Two equal rooms joined by two doors

The hard box 0 < x < 6, 0 < y < 6 has a thin hard wall at x = 3, open for 0 < y < 1 and 4 < y < 6. Bound the lowest levels of the continuum −∇².

Bounds, including those on the lowest level's shift, are rounded outwards (lower ones down, upper ones up). Gaps and the shift come from the printed numbers.

Without the wall, the first levels are π²/18 = 0.5483 and 5π²/36 = 1.3708. With the doors shut, the first is 5π²/36 = 1.3708. At energy E, the mode sin qy with q = mπ/6 has κ = √(q² − E), and with unit value at the wall and zero at both ends, its slope drops there by D = 2κ coth 3κ.

Weinstein's method lowers the levels by relaxing ψ = 0 on the wall to the single condition ∫gψ dy = 0. Take g = 1 on (1, 1.25), 3 on (1.25, 3.75) and 12 on (3.75, 4), so that G = ∫g sin qy dy = [cos(q) + 2 cos(5q/4) + 9 cos(15q/4) − 12 cos(4q)]/q. At E = 1.21:

m | κ | D | G | G²/D ≤
1 | 0.96739i | −7.926 | 9.566 | −11.54
2 | 0.3367i | 0.4228 | 0.624 | 0.93
3 | 1.1213 | 2.248 | −2.833 | 3.58
4 | 1.7823 | 3.565 | 1.799 | 0.91
5 | 2.3757 | 4.751 | −1.972 | 0.82
6 | 2.9427 | 5.885 | −2.562 | 1.12
7 | 3.496 | 6.992 | 2.269 | 0.74
8 | 4.042 | 8.084 | −0.597 | 0.05
9 | 4.582 | 9.164 | −1.424 | 0.23
10 | 5.119 | 10.24 | 2.826 | 0.78

The later terms add at most 2.10, for a total of at most −0.28. A negative total means that the constraint removes the one level below E, so λ₁ ≥ 1.21. From above, let ψ solve −∇²ψ = Eψ in each room. Across the doors it is piecewise linear, with 0 at the ends and 1 at 0.5, 6 at 4.5 and 6 at 5. Its transform is F = [4 sin(q/2) − 2 sin(q) − 12 sin(4q) + 12 sin(9q/2) + 6 sin(5q)]/q². At E = 1.26:

m | κ | D | F | F²D ≤
1 | 0.992897i | −12.082 | 4.1154 | −204.6
2 | 0.4042i | 0.3026 | −5.960 | 10.8
3 | 1.099 | 2.204 | 6.206 | 84.9
4 | 1.7682 | 3.537 | −3.159 | 35.3
5 | 2.365 | 4.730 | 1.134 | 6.1
6 | 2.934 | 5.868 | 1.621 | 15.5
7 | 3.489 | 6.978 | −1.2665 | 11.2
8 | 4.0356 | 8.071 | 1.185 | 11.4
9 | 4.5767 | 9.153 | 0.329 | 1.0
10 | 5.114 | 10.23 | −0.491 | 2.5

The later terms add at most 12.2, for a total of at most −13.7. This has the sign of ∫|∇ψ|² − Eψ², so λ₁ ≤ 1.26. With several functions of each kind the sums become matrices, whose negative eigenvalues count the levels. The first row below starts afresh, with a constant g on each piece of wall and a single hat function in each door, and later rows subdivide these, most finely near the wall's tips. Levels that the first row already fixes to within 0.05% are left out.

functions g, ψ | λ₁ | λ₃ | λ₅ | λ₁'s gap/shift | time
1, 2 | 1.09 to 1.28 | 1.57 to 1.97 | 2.74 to 3.19 | 138% | 0.1 s
6, 5 | 1.224 to 1.243 | 1.897 to 1.925 | 3.104 to 3.147 | 14% | 0.1 s
12, 11 | 1.2306 to 1.2352 | 1.907 to 1.914 | 3.117 to 3.128 | 3.3% | 0.2 s
24, 25 | 1.23260 to 1.23301 | 1.910 to 1.911 | 3.121 to 3.123 | 0.30% | 0.4 s

The shift of λ₁ from the shut room is 0.1377 to 0.1382, and the table divides by the first. This shift is also the splitting from the lowest odd state, since that ignores the doors.